Sharing out the kinetic energy in H₆⁵⁺ as a piece of the face-centred cubic lattice

Nuclei 1–6, each of charge 1, are fixed at (0,1,0), (1,0,0), (1,1,1), (2,2,1), (2,3,2) and (3,2,2), in units of 1.5/√2. An electron in ℝ³, at distances r₁, …, r₆ from them, has H = −½Δ − 1/r₁ − … − 1/r₆ in atomic units. How well do fragments of fewer than 6 nuclei bound its ground energy E from below?

Bounds are rounded outwards (lower ones down, upper ones up). Gaps, and the percentages of them closed, come from the printed bounds.

The point group C₂h makes the sites within {1,2,5,6} and {3,4} equivalent. The distances are
site | to 1 | to 2 | to 3 | to 4 | to 5 | to 6
1 | 0 | 1.5 | 1.5 | 2.60 | 3.67 | 3.97
3 | 1.5 | 1.5 | 0 | 1.5 | 2.60 | 2.60

If H is an average of Hamiltonians with charges on fewer sites, E is at least the average of their ground energies, since H's ground state is a trial state for each of these fragments. If each fragment's weight is shared among its images under C₂h, it's enough to match the total charges 4 on {1,2,5,6} and 2 on {3,4}. Single atoms do best with charge 6 each and the weights 2/3 and 1/3, which gives E ≥ −18. For more sites, a search with linear programs picks weights, and charges in steps of 0.5. Beyond pairs it skips some sets of sites, favouring the most spread out. Pairs are certified in spheroidal coordinates, larger fragments by Birman–Schwinger.

With nearest-neighbour pairs:
−½Δ − 3/r₁ − 3/r₂ (sites 1.5 apart) ≥ −6.806, weight 2/3
−½Δ − 3/r₃ − 3/r₄ (sites 1.5 apart) ≥ −6.806, weight 1/3
The charges add up: (2/3)(6) = 4 on {1,2,5,6}; (1/3)(6) = 2 on {3,4}. So E ≥ −(2/3)(6.806) − (1/3)(6.806) ≥ −6.806.

With all pairs:
−½Δ − 3/r₁ − 3/r₄ (sites 2.60 apart) ≥ −5.682, weight 2/3
−½Δ − 3/r₁ − 3/r₆ (sites 3.97 apart) ≥ −5.258, weight 1/3
The charges add up: (2/3)(3) + (1/3)(6) = 4 on {1,2,5,6}; (2/3)(3) = 2 on {3,4}. So E ≥ −(2/3)(5.682) − (1/3)(5.258) ≥ −5.541.

With triples:
−½Δ − 2.5/r₁ − 2/r₃ − 2.5/r₄ (sites 1.5, 2.60, 1.5 apart) ≥ −5.823, weight 1/14
−½Δ − 1.5/r₁ − 1.5/r₃ − 2/r₆ (sites 1.5, 3.97, 2.60 apart) ≥ −3.056, weight 5/14
−½Δ − 2/r₁ − 2/r₃ − 2.5/r₆ ≥ −4.506, weight 4/7
The charges add up: (1/14)(2.5) + (5/14)(3.5) + (4/7)(4.5) = 4 on {1,2,5,6}; (1/14)(4.5) + (5/14)(1.5) + (4/7)(2) = 2 on {3,4}. So E ≥ −(1/14)(5.823) − (5/14)(3.056) − (4/7)(4.506) ≥ −4.083.

With quadruples:
−½Δ − 1.5/r₁ − 1.5/r₂ − 1.5/r₄ − 1.5/r₅ (sites 1.5, 2.60, 3.67, 2.60, 3.97, 1.5 apart) ≥ −3.460, weight 2/3
−½Δ − 1.5/r₁ − 1.5/r₃ − 1.5/r₄ − 1.5/r₆ (sites 1.5, 2.60, 3.97, 1.5, 2.60, 1.5 apart) ≥ −3.949, weight 1/3
The charges add up: (2/3)(4.5) + (1/3)(3) = 4 on {1,2,5,6}; (2/3)(1.5) + (1/3)(3) = 2 on {3,4}. So E ≥ −(2/3)(3.460) − (1/3)(3.949) ≥ −3.623.

All 6 nuclei together, with 13 Sturmian shells each, give −3.3673 ≤ E ≤ −3.3626 in 1.7 s. Gaps are measured from −3.3626.
fragments | site sets tried | lower | gap/(−E) | previous gap closed | added time
atoms | 2 | −18 | 435% | – | –
nearest-neighbour pairs | 3 | −6.806 | 102% | 76% | 50 ms
all pairs | 6 | −5.541 | 65% | 37% | 0.1 s
triples | 5 | −4.083 | 21% | 67% | 8.6 s
quadruples | 6 | −3.623 | 7.7% | 64% | 13 s

By weight, the chosen pairs are 3.06 apart, against 2.41 over all 15 pairs. Searching again without one pair and its equivalents takes −5.541 to −5.774 for {1,4} and −5.562 for {1,6}. The pair bound lets each fragment choose its own state, with these uncertified moments:
state | ⟨−½Δ⟩ | ⟨1/r⟩ at 1,2,5,6 | ⟨1/r⟩ at 3,4
{1,4}, charges 3, 3 | 4.36 | 1.67 | 1.67
{1,6}, charges 3, 3 | 4.49 | 1.62 | –
all 6 | 0.83 | 0.565 | 0.970
On average they pay 4.40 of kinetic energy for 9.94 of attraction, where the real state pays 0.83 for 4.2.

The nuclei repel by at least 7.254, so the −6.806 from nearest-neighbour pairs, unlike the atoms' bound, puts this geometry above −0.5, the energy of hydrogen and 5 distant bare nuclei.